Temple and Schur bounds for V₄Cr as a bow tie

Site 1 is Cr³⁺ (s = 3/2); sites 2, 3, 4, 5 are V⁴⁺ (s = 1/2). H = Σ J Sᵢ·Sⱼ over 6 bonds (model values, cm⁻¹):
J = 110 on 2–3
J = 100 on 4–5
J = 30 on 1–3, 1–4, 1–5
J = 25 on 1–2
Bound E(S), the lowest energy of total spin S, and find the ground state's spin.

Bounds are rounded outwards (lower ones down, upper ones up), and the squared elements w and the terms of Schur's sum are rounded up. Errors and differences come from the printed numbers.

With S(…) summing spins, H is H₀ = 110 S₂·S₃ + 100 S₄·S₅ + 30 S₁·S(2,3,4,5) plus V = −5 S₁·S₂. If S(2,3), S(4,5) and S(2,3,4,5) have spins a, b and c, H₀ has Kambe's levels ε = 55 a(a+1) + 50 b(b+1) − 15 c(c+1) + 15 S(S+1) − 213.75. Also −5 S₁·S₂ ≥ −5×(3/2)×(1/2) = −3.75.

By Weyl, a sector's nth level is at least its nth ε − 3.75; ρ is this bound for n = 2. Its first Kambe state has ⟨H⟩ = η ≥ E, where each bond of V adds J × projection factors × the dot product of the groups it joins. V's squared elements w to other states follow from 6j symbols, and only nonzero ones are listed. Temple gives E ≥ η − Σw/(ρ − η) if η < ρ. The Schur complement gives E ≥ L if L < ρ and Σ w/(ε − 3.75 − L) ≤ η − L.

S = 3/2, 6 multiplets: (a, b, c) = (0, 0, 0) at ε = −157.5, (0, 1, 1) at −87.5, (1, 0, 1) at −77.5, (1, 1, 2) at −37.5, …
  η = −157.5 + 0 = −157.5, and ρ = −91.25.
  To (1, 0, 1) at −77.5: w = 5²×15/16 < 23.44
  Temple: E ≥ −157.5 − 23.44/66.25 ≥ −157.854.
  Schur: L = −157.807 works, as 23.44/76.557 ≤ 0.3062 ≤ 0.307.

S = 1/2, 4 multiplets: (a, b, c) = (0, 1, 1) at ε = −132.5, (1, 0, 1) at −122.5, (1, 1, 2) at −82.5, (1, 1, 1) at −22.5.
  η = −132.5 + 0 = −132.5, and ρ = −126.25.
  To (1, 1, 2) at −82.5: w = 5²×5/32 < 3.907
  To (1, 1, 1) at −22.5: w = 5²×25/32 < 19.54
  Temple: E ≥ −132.5 − 23.447/6.25 ≥ −136.252.
  Schur: L = −132.768 works, as 3.907/46.518 + 19.54/106.518 ≤ 0.084 + 0.1835 = 0.2675 ≤ 0.268.

Diagonalization certifies −157.78312 ≤ E(3/2) ≤ −157.78311. Errors from that upper end, relative to η − E ≈ −157.5 + 157.78311 = 0.28311, with Schur and Ritz keeping the lowest Kambe states exactly:
  Weyl: ≥ −161.25 (1225%)
  Temple: ≥ −157.854 (25%)
  1 to 2 states: ≥ −157.807 (8.4%), ≤ −157.5 (100%)
  3 states: ≥ −157.78312 (<0.01%), ≤ −157.78311 (<0.01%)

For other spins Weyl gives E(5/2) ≥ −16.25 from (0, 1, 1), E(7/2) ≥ 138.75 from (1, 1, 2). So S = 3/2 is lowest, by between −132.768 + 157.78311 = 25.01511 and −132.5 + 157.78312 = 25.28312 cm⁻¹.